Bounds from the relative motion of a pair: 7 bosons in a 3D trap at coupling 0.9

In the 3D continuum and in oscillator units, 7 bosons have H = Σ (pᵢ² + rᵢ²)/2 + Σ 0.9/rᵢⱼ, with 21 pairs. Bound the lowest energy E.

Final and intermediate bounds are rounded outwards (lower ones down, upper ones up), with their coefficients rounded in the safe direction. Gaps come from the printed bounds.

1. Hall and Post's identity. Σ pᵢ² = ((Σ pᵢ)² + Σ (pᵢ − pⱼ)²)/7, and the same holds for positions. So H is the centre of mass, at 3/2, plus 2/7 of a sum over pairs of h = −∇² + r²/4 + 3.15/r.

2. The pair. If φu > 0 and Q = r(h − ε)(φu)/φ ≥ 0, then h ≥ ε at that angular momentum, by Barta's inequality. The polynomial u is the series solution of Q = 0, cut off and rounded down.
ε = 3.36, φ = exp(−0.205r²): Q = −ru″ − (2 − 0.82r²)u′ + (3.15 − 2.13r + 0.0819r³)u.
Then u = 1 + 1.57r gives Q ≥ 0.01 + 2.815r − 2.057r² + 0.0819r³ + 0.1285r⁴ ≥ r(r − 2.11)²(0.6241 + 0.1285r), term by term.
ε = 3.43, φ = exp(−0.245r²): Q = −ru″ − (2 − 0.98r²)u′ + (3.15 − 1.96r + 0.0099r³)u.
Then u = 1 + 1.57r + 0.497r² gives Q ≥ 0.01 + 0.0035r + 0.02695r² + 0.0099r³ + 0.01554r⁴ + 0.004920r⁵ ≥ 0.
The first polynomial gives E ≥ 3/2 + 6·3.36 = 21.66, and the last E ≥ 3/2 + 6·3.43 = 22.08.

3. A trial state. With all 7 in exp(−r²/2), the relative motion has the oscillator energy 9, half of it kinetic, and Σ⟨1/rᵢⱼ⟩ = 21·√(2/π) ≤ 16.756.

4. The upper bound. Stretching only the relative coordinates by t gives ⟨H⟩ ≤ 3/2 + 9/(2t²) + 9t²/2 + 15.081/t. At t = 1.34, E ≤ 23.341.

Result: 22.08 ≤ E ≤ 23.341. Relative to the trial energy's rise above the free level, 23.341 − 21/2 = 12.841, the gaps are 13.1% (first polynomial) and 9.8% (last polynomial). The pair's numerical solution, which guided each ε, would raise 22.08 to 22.461 (uncertified).

Second case. 7 bosons have H = Σ (pᵢ² + rᵢ²)/2 + Σ 1.4/rᵢⱼ, with 21 pairs.

1. Hall and Post's identity. Σ pᵢ² = ((Σ pᵢ)² + Σ (pᵢ − pⱼ)²)/7, and the same holds for positions. So H is the centre of mass, at 3/2, plus 2/7 of a sum over pairs of h = −∇² + r²/4 + 4.9/r.

2. The pair.
ε = 4.09, φ = exp(−0.165r²): Q = −ru″ − (2 − 0.66r²)u′ + (4.9 − 3.1r + 0.1411r³)u.
Then u = 1 + 2.4r gives Q ≥ 0.1 + 8.66r − 5.86r² + 0.141r³ + 0.338r⁴ ≥ r(r − 2.27)²(1.675 + 0.338r), term by term.
ε = 4.30, φ = exp(−0.23r²): Q = −ru″ − (2 − 0.92r²)u′ + (4.9 − 2.92r + 0.0384r³)u.
Then u = 1 + 2.45r + 1.51r² gives Q ≥ 0.025r + 2.499r² − 1.593r³ + 0.09408r⁴ + 0.05798r⁵ ≥ r²(r − 2.534)²(0.38792 + 0.05798r), term by term.
The first polynomial gives E ≥ 3/2 + 6·4.09 = 26.04, and the last E ≥ 3/2 + 6·4.30 = 27.3.

3. A trial state. As in the last case.

4. The upper bound. Stretching only the relative coordinates by t gives ⟨H⟩ ≤ 3/2 + 9/(2t²) + 9t²/2 + 23.459/t. At t = 1.5, E ≤ 29.27.

Result: 27.3 ≤ E ≤ 29.27. Relative to the trial energy's rise above the free level, 29.27 − 21/2 = 18.77, the gaps are 17.2% (first polynomial) and 10.5% (last polynomial). The pair's numerical solution would raise 27.3 to 27.59 (uncertified).

Third case. 7 bosons have H = Σ (pᵢ² + rᵢ²)/2 + Σ 2/rᵢⱼ, with 21 pairs.

1. Hall and Post's identity. Σ pᵢ² = ((Σ pᵢ)² + Σ (pᵢ − pⱼ)²)/7, and the same holds for positions. So H is the centre of mass, at 3/2, plus 2/7 of a sum over pairs of h = −∇² + r²/4 + 7/r.

2. The pair.
ε = 4.9, φ = exp(−0.14r²): Q = −ru″ − (2 − 0.56r²)u′ + (7 − 4.06r + 0.1716r³)u.
Then u = 1 + 3.5r gives Q ≥ 20.4r − 12.3r² + 0.171r³ + 0.600r⁴ ≥ r(r − 2.521)²(3.1962 + 0.600r), term by term.
ε = 5.14, φ = exp(−0.205r²): Q = −ru″ − (2 − 0.82r²)u′ + (7 − 3.91r + 0.0819r³)u.
Then u = 1 + 3.5r + 3.43r² gives Q ≥ 0.01r + 13.19r² − 7.705r³ + 0.2866r⁴ + 0.2809r⁵ ≥ r²(r − 2.703)²(1.8051 + 0.2809r), term by term.
ε = 5.239, φ = exp(−0.24r²): Q = −ru″ − (2 − 0.96r²)u′ + (7 − 3.799r + 0.0196r³)u.
Then u = 1 + 3.5r + 3.450r² + 1.184r³ gives Q ≥ 0.001r + 0.0055r² + 1.8250r³ − 1.0195r⁴ + 0.06762r⁵ + 0.023206r⁶ ≥ r³(r − 2.977)²(0.20578 + 0.023206r), term by term.
The first polynomial gives E ≥ 3/2 + 6·4.9 = 30.9, and the last E ≥ 3/2 + 6·5.239 ≥ 32.93.

3. A trial state. As in the last case.

4. The upper bound. Stretching only the relative coordinates by t gives ⟨H⟩ ≤ 3/2 + 9/(2t²) + 9t²/2 + 33.512/t. At t = 1.63, E ≤ 35.71.

Result: 32.93 ≤ E ≤ 35.71. Relative to the trial energy's rise above the free level, 35.71 − 21/2 = 25.21, the gaps are 19.1% (first polynomial) and 11.0% (last polynomial). The pair's numerical solution would raise 32.93 to 33.06 (uncertified).